Blume–Capel model on the triangular lattice, with J₁, J₂, h and D

The infinite triangular lattice consists of the integer points (x, y), with metric R² = x² + xy + y². Each site has a spin S = 0 or ±1, and H = Σ J SᵢSⱼ + Σ D Sᵢ² − Σ h Sᵢ, counting each pair once, with couplings labelled by symmetry class.

class | R² | example | pairs per site
1 | 1 | (0,0) to (1,0) | 3
2 | 3 | (0,0) to (1,1) | 3

Bound the ground-state energy per site, E₀, for (J₁, J₂, h, D) = (12, −1, 65, 17), (6, −2, 1, −2), (4, −1, 1, 7), (3, 1, 10, 5), (4, 1, 30, 3), (8, 1, 27, 10) and (3, 1, 10, 1).

With spatial averages M = ⟨S⟩, Q = ⟨S²⟩ and C = ⟨SᵢSⱼ⟩, the energy per site is E = 3J₁C₁ + 3J₂C₂ − hM + DQ. An inequality that holds in every state of a small cluster can be averaged over all the cluster's symmetry images. That makes it a linear constraint on these moments in any configuration, periodic or not. Below, a, b, c, … are the values on a cluster's sites, in order, and brackets give the classes of their pairs. Each step adds a constraint that the last optimum violates, and minimizes E again. The steps were picked from a wider search, with the final certificate known.

For (12, −1, 65, 17), E = −65M + 17Q + 36C₁ − 3C₂. Term by term, E ≥ −104 at the moments (M, Q, C₁, C₂) = (1, 0, −1, 1).
On the site a (0,0), the integer N = a has ⟨N⟩ = M and ⟨N²⟩ = Q, so N(N−1) ≥ 0 gives L₁ = −M + Q ≥ 0. It was −1 at the last optimum; now linear programming gives E ≥ −87 at (1, 1, −1, 1).
On (0,0), (1,0) [in class 1], (a+b−1)(a+b−2) ≥ 0 gives L₂ = 1 − 3M + Q + C₁ ≥ 0. It was −2; now E ≥ −131/3 at (1/3, 1, −1, 1).
On the sites of L₂, (a+b)(a+b−1) ≥ 0 gives L₃ = −M + Q + C₁ ≥ 0. It was −1/3; now E ≥ −73/2 at (1/2, 1, −1/2, 1).
On the sites of L₂, −a − b + ab ≥ −1 in all 3² states, so L₄ = 1 − 2M + C₁ ≥ 0. It was −1/2; now E ≥ −27 at (1/2, 1/2, 0, 1).
On (0,0), (1,1) [in class 2], (a−b)(a−b−1) ≥ 0 gives L₅ = Q − C₂ ≥ 0. It was −1/2; now E ≥ −51/2 at (1/2, 1/2, 0, 1/2).
On the equilateral triangle a (0,0), b (1,0), c (0,1) [all pairs in class 1], (a+b+c−1)(a+b+c−2) ≥ 0 gives L₆ = 2 − 9M + 3Q + 6C₁ ≥ 0. It was −1; now E ≥ −22 at (2/3, 2/3, 1/3, 2/3).
The certificate is E + 22 = (7/2)L₁ + 15L₄ + 3L₅ + (7/2)L₆, in which no term is negative. From above, a search of periodic cells suggests S = 0 where x − y ≡ 0 mod 3; otherwise S = +1 (3-site √3×√3 cell). Per cell SᵢSⱼ sums to 3 over 9 and 6 over 9 pairs, which matches the optimum, so E₀ = −22.
Relative to the ordering energy (a uniformly random configuration’s energy minus this one’s), 34/3 + 22 = 100/3, the gap went 246%, 195%, 65%, 44%, 15%, 11%, 0, and dropping one constraint reopens it to 7.7% (L₄), 3.0% (L₅) or 11% (L₆). Dropping just L₁ costs nothing. For general couplings the multipliers are (3J₂ + h + D − 6J₁)/2 on L₁, h − 3J₁ − 3J₂ − D on L₄, −3J₂ on L₅ and (6J₁ + 3J₂ − h + D)/6 on L₆. Varying J₂ alone, the proof holds for −10/3 ≤ J₂ ≤ 0. Below −10/3 the structure is beaten by S = −1 where x − y ≡ 0 mod 3; otherwise S = +1 (3-site √3×√3 cell), with moments (1/3, 1, −1/3, 1).

For (6, −2, 1, −2), E = −M − 2Q + 18C₁ − 6C₂. With L₁ to L₆, E ≥ −233/9 at (−1/9, 1, −1, 1).
On the sites of L₆, (a+b+c)(a+b+c+1) ≥ 0 gives L₇ = M + Q + 2C₁ ≥ 0. It was −10/9; now E ≥ −56/3 at (1/6, 1, −7/12, 1).
On the sites of L₆, (a+b+c)(a+b+c−1) ≥ 0 gives L₈ = −M + Q + 2C₁ ≥ 0. It was −1/3; now E ≥ −17 at (0, 1, −1/2, 1).
On the sites of L₆, ab + ac + bc ≥ −1 in all 3³ states, so L₉ = 1 + 3C₁ ≥ 0. It was −1/2; now E ≥ −43/3 at (1/3, 1, −1/3, 1).
The certificate is E + 43/3 = (1/2)L₄ + (35/6)L₉ + 2(1 − Q) + 6(1 − C₂). Take S = −1 where x − y ≡ 0 mod 3; otherwise S = +1 (3-site √3×√3 cell). Per cell SᵢSⱼ sums to −3 over 9 and 9 over 9 pairs, which matches the optimum, so E₀ = −43/3.
Relative to the ordering energy, −4/3 + 43/3 = 13, the gap went 89%, 33%, 21%, 0, and dropping one constraint reopens it to 21% (L₉). Dropping just L₄ costs nothing. As M = 1/3 − (1/2)L₄ + (1/6)L₉, any configuration within ε of E₀ has 1/3 − ε ≤ M ≤ 1/3 + (1/35)ε.

For (4, −1, 1, 7), E = −M + 7Q + 12C₁ − 3C₂. With L₁ to L₉, E ≥ −4/3 at (0, 2/3, −1/3, 2/3).
The certificate is E + 4/3 = 3L₅ + (3/2)L₇ + (5/2)L₈ + (4/3)L₉. Take S = −1 where x − y ≡ 0 mod 3; S = +1 for 2; otherwise S = 0 (3-site √3×√3 cell). Per cell SᵢSⱼ sums to −3 over 9 and 6 over 9 pairs, which matches the optimum, so E₀ = −4/3.
Relative to the ordering energy, 14/3 + 4/3 = 6, dropping one constraint reopens the gap to 28% (L₅), 33% (L₇), 14% (L₈) or 11% (L₉). The simpler choice of S = 0 everywhere has moments (0, 0, 0, 0), so the certificate's nonzero term is L₉ = 1, and it lies (4/3)·1 = 4/3 above the lower bound.

For (3, 1, 10, 5), E = −10M + 5Q + 9C₁ + 3C₂. With L₁ to L₉, E ≥ −14/3 at (1/3, 1/3, 0, −1).
On the sites of L₅, (a+b)(a+b−1) ≥ 0 gives L₁₀ = −M + Q + C₂ ≥ 0. It was −1; now E ≥ −10/3 at (1/3, 1, −1/3, −2/3).
On the sites of L₅, −a − b + ab ≥ −1 in all 3² states, so L₁₁ = 1 − 2M + C₂ ≥ 0. It was −1/3; now E ≥ −5/2 at (1/3, 2/3, −1/6, −1/3).
On the rhombus a (0,0), b (1,0), c (0,1), d (1,1) [ab, ac, bc, bd, cd in class 1; ad in 2], N = a+b+c+d has ⟨N⟩ = 4M and ⟨N²⟩ = 4Q + 10C₁ + 2C₂, so (N−1)(N−2) ≥ 0 gives L₁₂ = 1 − 6M + 2Q + 5C₁ + C₂ ≥ 0. It was −5/6; now E ≥ −5/3 at (0, 2/3, −1/3, −2/3).
On (2,0), (0,1), (1,2) [all pairs in class 2], (a+b+c)(a+b+c−1) ≥ 0 gives L₁₃ = −M + Q + 2C₂ ≥ 0. It was −2/3; now E ≥ −5/4 at (1/4, 1/4, 0, 0).
The certificate is E + 5/4 = (1/4)L₁ + (11/8)L₈ + (5/4)L₁₂ + (7/8)L₁₃. Take S = +1 at (0,0); otherwise S = 0, with periods (2,0), (0,2) (4-site 2×2 cell). Per cell SᵢSⱼ sums to 0 over 12 and 0 over 12 pairs, which matches the optimum, so E₀ = −5/4.
Relative to the ordering energy, 10/3 + 5/4 = 55/12, the gap went 75%, 45%, 27%, 9.1%, 0, and dropping one constraint reopens it to 4.5% (L₈), 24% (L₁₂) or 9.1% (L₁₃). Dropping just L₁ costs nothing. For general couplings the multipliers are (h + 3D − 6J₁ − 6J₂)/4 on L₁, (12J₁ − 5h + 5D)/8 on L₈, (h − D)/4 on L₁₂ and (12J₂ − h + D)/8 on L₁₃. Varying h alone, the proof holds for 9 ≤ h ≤ 61/5.

For (4, 1, 30, 3), E = −30M + 3Q + 12C₁ + 3C₂. With L₁ to L₁₃, E ≥ −13 at (2/3, 2/3, 1/3, 1/3).
On the sites of L₁₂, N = a+b+c+d has ⟨N⟩ = 4M and ⟨N²⟩ = 4Q + 10C₁ + 2C₂, so (N−2)(N−3) ≥ 0 gives L₁₄ = 3 − 10M + 2Q + 5C₁ + C₂ ≥ 0. It was −1/3; now E ≥ −51/4 at (3/4, 3/4, 1/2, 1/2).
The certificate is E + 51/4 = (3/2)L₁ + (33/4)L₄ + (9/4)L₁₁ + (3/4)L₁₄. Take S = 0 at (0,0); otherwise S = +1, with periods (2,0), (0,2) (4-site 2×2 cell). Per cell SᵢSⱼ sums to 6 over 12 and 6 over 12 pairs, which matches the optimum, so E₀ = −51/4.
Relative to the ordering energy, 2 + 51/4 = 59/4, the gap went 1.7%, 0, and dropping one constraint reopens it to 6.5% (L₄), 15% (L₁₁) or 1.7% (L₁₄). Dropping just L₁ costs nothing. As C₁ = 1/2 − L₁ − (3/2)L₄ − (1/2)L₁₁ + (1/2)L₁₄, any configuration within ε of E₀ has 1/2 − (2/3)ε ≤ C₁ ≤ 1/2 + (2/3)ε.

For (8, 1, 27, 10), E = −27M + 10Q + 24C₁ + 3C₂. With L₁ to L₁₄, E ≥ −5 at (1/3, 1, −1/3, 2/3).
On the sites of L₁₂, N = a+2b+2c+d has ⟨N⟩ = 6M and ⟨N²⟩ = 10Q + 24C₁ + 2C₂, so (N−1)(N−2) ≥ 0 gives L₁₅ = 1 − 9M + 5Q + 12C₁ + C₂ ≥ 0. It was −1/3; now E ≥ −115/24 at (3/8, 23/24, −1/4, 7/12).
On the sites of L₁₂, N = a+2b+2c+d has ⟨N⟩ = 6M and ⟨N²⟩ = 10Q + 24C₁ + 2C₂, so (N−2)(N−3) ≥ 0 gives L₁₆ = 3 − 15M + 5Q + 12C₁ + C₂ ≥ 0. It was −1/4; now E ≥ −14/3 at (1/3, 1/3, 0, 1/3).
The certificate is E + 14/3 = (1/3)L₆ + 2L₁₂ + (1/2)L₁₅ + (1/2)L₁₆. Take S = +1 where x − y ≡ 0 mod 3; otherwise S = 0 (3-site √3×√3 cell). Per cell SᵢSⱼ sums to 0 over 9 and 3 over 9 pairs, which matches the optimum, so E₀ = −14/3.
Relative to the ordering energy, 20/3 + 14/3 = 34/3, the gap went 2.9%, 1.1%, 0, and dropping one constraint reopens it to 5.9% (L₁₂), 0.49% (L₁₅) or 1.1% (L₁₆). Dropping just L₆ costs nothing. The simpler choice of S = +1 where y ≡ 0 mod 2; otherwise S = 0 (2-site cell) has moments (1/2, 1/2, 1/6, 1/6), so the certificate's nonzero terms are L₁₅ = 7/6 and L₁₆ = 1/6, and it lies (1/2)·(7/6) + (1/2)·(1/6) = 2/3 above the lower bound.

For (3, 1, 10, 1), E = −10M + Q + 9C₁ + 3C₂. With L₁ to L₁₆, E ≥ −158/33 at (5/33, 1, −1/3, −14/33).
On the centred triangle a (1,−1), b (−1,0), c (0,0), d (0,1) [ac, bc, cd in 1; ab, ad, bd in 2], N = a+b+c+d has ⟨N⟩ = 4M and ⟨N²⟩ = 4Q + 6C₁ + 6C₂, so (N−1)(N−2) ≥ 0 gives L₁₇ = 1 − 6M + 2Q + 3C₁ + 3C₂ ≥ 0. It was −2/11; now E ≥ −14/3 at (1/6, 1, −1/3, −1/3).
On the rhombus a (0,0), b (1,0), c (0,1), d (1,1), add these lines, whose means follow the arrows:
  −(a + b + c + d) → −4M
  ab + ac + bc + bd + cd → 5C₁
  ad → C₂
Over 3⁴ states the least sum is −2, so L₁₈ = 2 − 4M + 5C₁ + C₂ ≥ 0. It was −2/3; now E ≥ −4 at (1/2, 1, 0, 0).
The certificate is E + 4 = (3/4)L₁₁ + (5/16)L₁₂ + (3/16)L₁₇ + (11/8)L₁₈. Take S = −1 at (0,0); otherwise S = +1, with periods (2,0), (0,2) (4-site 2×2 cell). Per cell SᵢSⱼ sums to 0 over 12 and 0 over 12 pairs, which matches the optimum, so E₀ = −4.
Relative to the ordering energy, 2/3 + 4 = 14/3, the gap went 17%, 14%, 0, and dropping one constraint reopens it to 1.6% (L₁₇) or 14% (L₁₈). Dropping just L₁₁ or L₁₂ costs nothing. For general couplings the multipliers are (3h − 6J₁ − 6J₂ − 3D)/4 on L₁₁, (5h + 3D − 6J₁ − 30J₂)/16 on L₁₂, (6J₁ + 30J₂ − 5h + 5D)/16 on L₁₇ and (6J₁ + 6J₂ − h − 3D)/8 on L₁₈. Varying D alone, the proof holds for 2/5 ≤ D ≤ 2. Above 2 the structure is beaten by S = −1 at (0,0); S = 0 at (1,1); otherwise S = +1, with periods (2,0), (0,2) (4-site 2×2 cell), with moments (1/4, 3/4, −1/6, −1/6).

The searches whose results were kept took 0.3 s.